An image state outside a metal in a pressing field

The image charge is 1, and its plane lies β = 1 behind the wall, so v = 0.25/(z + 1). In atomic units H = −½ d²/dz² + V on the continuum z > 0, with a hard wall at 0 and V = −v + 0.01z. Enclose E, the second level.

Bounds are rounded outwards (lower ones down, upper ones up), and coefficients so as to lower each tangent and raise the parabola; even an exact value may get a small safety margin. Gaps and percentages come from the printed numbers.

Near 0, v ≈ 0.25 − 0.25z, and far out v ≈ 0.25/z − 0.25/z². Since V ≥ −0.25/z, the Coulomb level with one node, n = 2, gives E ≥ −0.25²/(2·2²) = −1/128. V is convex in 1/z, so it lies above its tangent at z = 6.7, 0.1297 − 0.6382/z. Hence E ≥ 0.1297 − 0.6382²/(2·2²) ≥ 0.0787. V is concave in z², so it lies below the parabola 0.01695 + 0.0006034z² that touches at z = 10. Its frequency is ω = √0.0012068, so E ≤ 0.01695 + 3.5ω ≤ 0.13854.

Some values, each from the unrounded v:
z | z·v | V | tangent | parabola
0.3 | 0.0577 | −0.189 | −2.00 | 0.0170
0.9 | 0.118 | −0.123 | −0.579 | 0.0174
2 | 0.167 | −0.0633 | −0.189 | 0.0194
5 | 0.208 | 0.00833 | 0.00206 | 0.0320
7 | 0.219 | 0.0388 | 0.0385 | 0.0465
9 | 0.225 | 0.0650 | 0.0588 | 0.0658
10 | 0.227 | 0.0773 | 0.0659 | 0.0773
20 | 0.238 | 0.188 | 0.0978 | 0.258
50 | 0.245 | 0.495 | 0.117 | 1.53

Temple's E ≥ ⟨H⟩ − variance/(ρ − ⟨H⟩) needs a floor ρ under all but two levels. The tangent at z = 9, with n = 3, gives 0.1774 − 1.013²/(2·3²) ≥ 0.1203. Counting nodes in a staircase below V gives ρ = 0.176.

Lehmann's and Ritz's bounds from z (1 + αz)exp(−αz), with a geometric sequence of α chosen afresh in each row. The moments (uncertified) are Ritz's, and the variance is that of the mixture with the highest Temple bound. Gaps are relative to the last ⟨v⟩.
functions | first α | ratio | ⟨z⟩ | ⟨v⟩ | variance | lower | upper | gap/⟨v⟩ | seconds, given the α
2 | 0.33 | 1.2 | 10.4 | 0.0312 | 5.7e-4 | 0.112 | 0.124 | 0.37 | 0.02
3 | 0.39 | 1.2 | 9.83 | 0.0318 | 1.5e-4 | 0.1175 | 0.1204 | 0.089 | 0.02
4 | 0.3 | 1.2 | 9.38 | 0.0325 | 9.0e-5 | 0.1181 | 0.1193 | 0.037 | 0.02
6 | 0.5 | 1.2 | 9.28 | 0.0326 | 7.0e-6 | 0.11881 | 0.11894 | 0.0040 | 0.03
9 | 0.4 | 1.2 | 9.24 | 0.0327 | 1.7e-6 | 0.1188812 | 0.1188874 | 1.9e-4 | 0.04
13 | 0.2 | 1.2 | 9.24 | 0.0327 | 4.3e-8 | 0.11888474 | 0.11888528 | 1.7e-5 | 0.05
18 | 0.1 | 1.2 | 9.24 | 0.0327 | 7.2e-10 | 0.118885200 | 0.118885213 | 4.0e-7 | 0.08

So 0.118885200 ≤ E ≤ 0.118885213. Half of the variance comes from z < 9.0 with two functions, and from z < 35 with 18. Relative to ⟨v⟩, the earlier lower bounds fall short of the best upper one by 387% (Coulomb) and 123% (tangent).

Varying the pressing field:
the pressing field | tangent | parabola | lower | upper
0.0035 | 0.03108 | 0.06359 | 0.050529 | 0.050530
0.007 | 0.0582 | 0.10676 | 0.089758 | 0.089759
0.01 | 0.0787 | 0.13854 | 0.118885 | 0.118886
0.014 | 0.1036 | 0.1767 | 0.153951 | 0.153952
0.028 | 0.1775 | 0.2894 | 0.258188 | 0.258189